Josephson array at offset charge 2/5 on the simple cubic lattice: moment bootstrap

On the infinite simple cubic lattice, each site has a phase θ and an integer charge n = −i∂/∂θ. A site has 6 neighbours. With ν = n − 2/5 and θ_ij = θ_i − θ_j,
H = ½ Σ ν_i² − 0.05 Σ_⟨ij⟩ cos θ_ij.
Bound the ground-state energy per site, e.

Bounds and proved ranges are rounded outwards (lower ends down, upper ends up). Gaps come from the rounded bounds.

A first lower bound is an uncertainty relation. Let C + iS = 0.05 Σ_j exp i(θ − θ_j) around a site, so that C² + S² ≤ 0.09. For A = ν − i(0.8)S, A†A ≥ 0 reads ν² ≥ 0.8C − 0.64S². A site's energy is at least ½ν² − ½C ≥ 0.32C² − 0.1C − 0.0288, so e ≥ −0.037. Using instead ν² ≥ 0.16 and C ≤ 0.3 gives −0.07.

Trial states give the upper bounds 0.07169 from a mean-field product with ⟨n⟩ = 0.21 and |⟨exp iθ⟩| = 0.48; 0.07088 from a product of clusters of 4 sites.

The bootstrap works with the moments of a large periodic lattice's ground state, which stays a ground state when averaged over the space group, complex conjugation and the global phase. Let 1 be a neighbour of site 0, with a prime for another such neighbour, and average over the choices. Products are Weyl-ordered. Then
e = ½⟨ν²⟩ − 0.15⟨cos(θ₀ − θ₁)⟩.
Minimizing this under constraints that the ground state obeys gives a lower bound. For any operators O, the matrix ⟨O†O′⟩ is positive (positivity), and ⟨[H, O]⟩ = 0 (stationarity). As no O can lower the energy, the matrix G(O, O′) = ½⟨O†[H, O′] + O′†[H, O]⟩ is positive too (stability). For example,
⟨[H, ν₀ exp i(θ₀ − θ₁)]⟩ = −0.025 − (1/8)⟨cos(θ₁ − θ₁′)⟩ − ⟨ν₀ν₁ cos(θ₀ − θ₁)⟩ + ⟨ν₀² cos(θ₀ − θ₁)⟩ + 0.025⟨cos(2θ₀ − 2θ₁)⟩ + (1/8)⟨cos(2θ₀ − θ₁ − θ₁′)⟩ = 0
G(exp(iθ), exp(iθ)) = 1/2 + ⟨ν⟩
G(exp(−iθ), exp(−iθ)) = 1/2 − ⟨ν⟩
G(exp i(θ₀ − θ₁), exp i(θ₀ − θ₁)) = 1

The first rung is positivity for the operators 1, ν₀, and ν_j and exp ±iθ_0j for the 6 neighbours j of site 0. Later rungs add stationarity and stability, which grow with the moments in use, and these groups of operators (not counting any that the first rung has):
phases (25 operators): exp iθ within two steps
far (78 operators): ν and exp iθ_ij on bonds with an end within one step
two-step (66 operators): exp iθ_ik for two-step paths ijk that contain site 0
doubles (102 operators): exp 2iθ_ij on bonds at site 0, and exp ±i(θ_ji + θ_jk) for paths ijk that contain site 0
kicks (76 operators): exp iθ_i times 1, ν_i, ν_j or exp iθ_ij, and adjoints, on the same bonds
currents (24 operators): ν_i exp ±iθ_ij there
integers: ⟨O†N(N − 1)O′⟩ is positive for phase factors O, as N = n₀ or n₀ + n_j is a whole number
Each dual certificate is checked in interval arithmetic. Its residual is controlled by a priori bounds from ⟨ν²⟩ ≤ 0.47, which holds because e is at most the energy of n = 0.

Each row keeps the earlier constraints. Where there was a choice, the first column shows the gap that each candidate would leave, and the best was taken. Gaps to 0.07088 are relative to the best trial state's gain over the state n = 0, which is 0.08 − 0.07088 = 0.00912.
gap if added | added | moments | largest matrix | e ≥ | gap | seconds (other candidates excluded)
– | first rung | 14 | 20 | −0.02383 | 1038% | 0.02
phases 1038%, far 1020%, two-step 912%, doubles 930%, kicks 846%, currents 847%, integers 458%, stationarity 1038%, stability 1038% | integers | 67 | 20 | 0.02915 | 458% | 0.04
phases 441%, far 434%, two-step 349%, doubles 362%, kicks 163%, currents 171%, stationarity 424%, stability 458% | kicks | 82 | 38 | 0.05605 | 163% | 0.1
phases 163%, far 163%, two-step 159%, doubles 163%, currents 144%, stationarity 136%, stability 163% | stationarity | 82 | 38 | 0.05850 | 136% | 0.1
phases 136%, far 131%, two-step 134%, doubles 136%, currents 132%, stability 136% | far | 129 | 98 | 0.05892 | 131% | 0.4
phases 131%, two-step 130%, doubles 130%, currents 109%, stability 131% | currents | 161 | 122 | 0.06091 | 109% | 0.5
phases 109%, two-step 92%, doubles 104%, stability 109% | two-step | 440 | 188 | 0.06250 | 92% | 3
phases 92%, doubles 85%, stability 92% | doubles | 719 | 290 | 0.06310 | 85% | 10
phases 85%, stability 85% | phases | 719 | 290 | 0.06310 | 85% | 11
– | stability | 782 | 290 | 0.06310 | 85% | 12
The last rung has 35 stationarity equations. Its gap is 824% without integers, 123% without currents, 104% without two-step, 103% without stationarity, 92% without far, 92% without doubles and still 85% without any one of kicks, phases or stability.

Some optimal moments of the first and last rungs follow. They are uncertified, and quantities at an optimum use their unrounded values. Extremizing a moment on the last rung, with the energy held below the best trial state's, proves a range for it. A dash marks a first-rung moment that isn't in e, or a range that wasn't calculated.
moment | first rung | last rung | proved range
⟨ν⟩ | – | −0.17 | −0.36 to 0.04
⟨ν²⟩ | 0.040 | 0.217 | 0.175 to 0.266
⟨cos(θ₀ − θ₁)⟩ | 0.29 | 0.30 | 0.11 to 0.42
⟨ν₀ν₁⟩ | – | 0.013 | –
⟨cos(2θ₀ − 2θ₁)⟩ | – | −0.0001 | –
The mean charge ⟨n⟩ = ⟨ν⟩ + 2/5 is strictly between 0 and 1, which excludes a Mott insulator of integer filling. In all, 0.06310 ≤ e ≤ 0.07088.

With integers, kicks, stationarity, far and currents added, at other Josephson couplings:
factor | e ≥ | trial state's e | ⟨ν⟩
1/4 | 0.079741 | 0.079766 | −0.40006 to −0.39942
1/2 | 0.07878 | 0.07907 | −0.401 to −0.370
2 | −0.002 | 0.022 | −0.32 to 0.21
4 | −0.156 | −0.119 | −0.30 to 0.28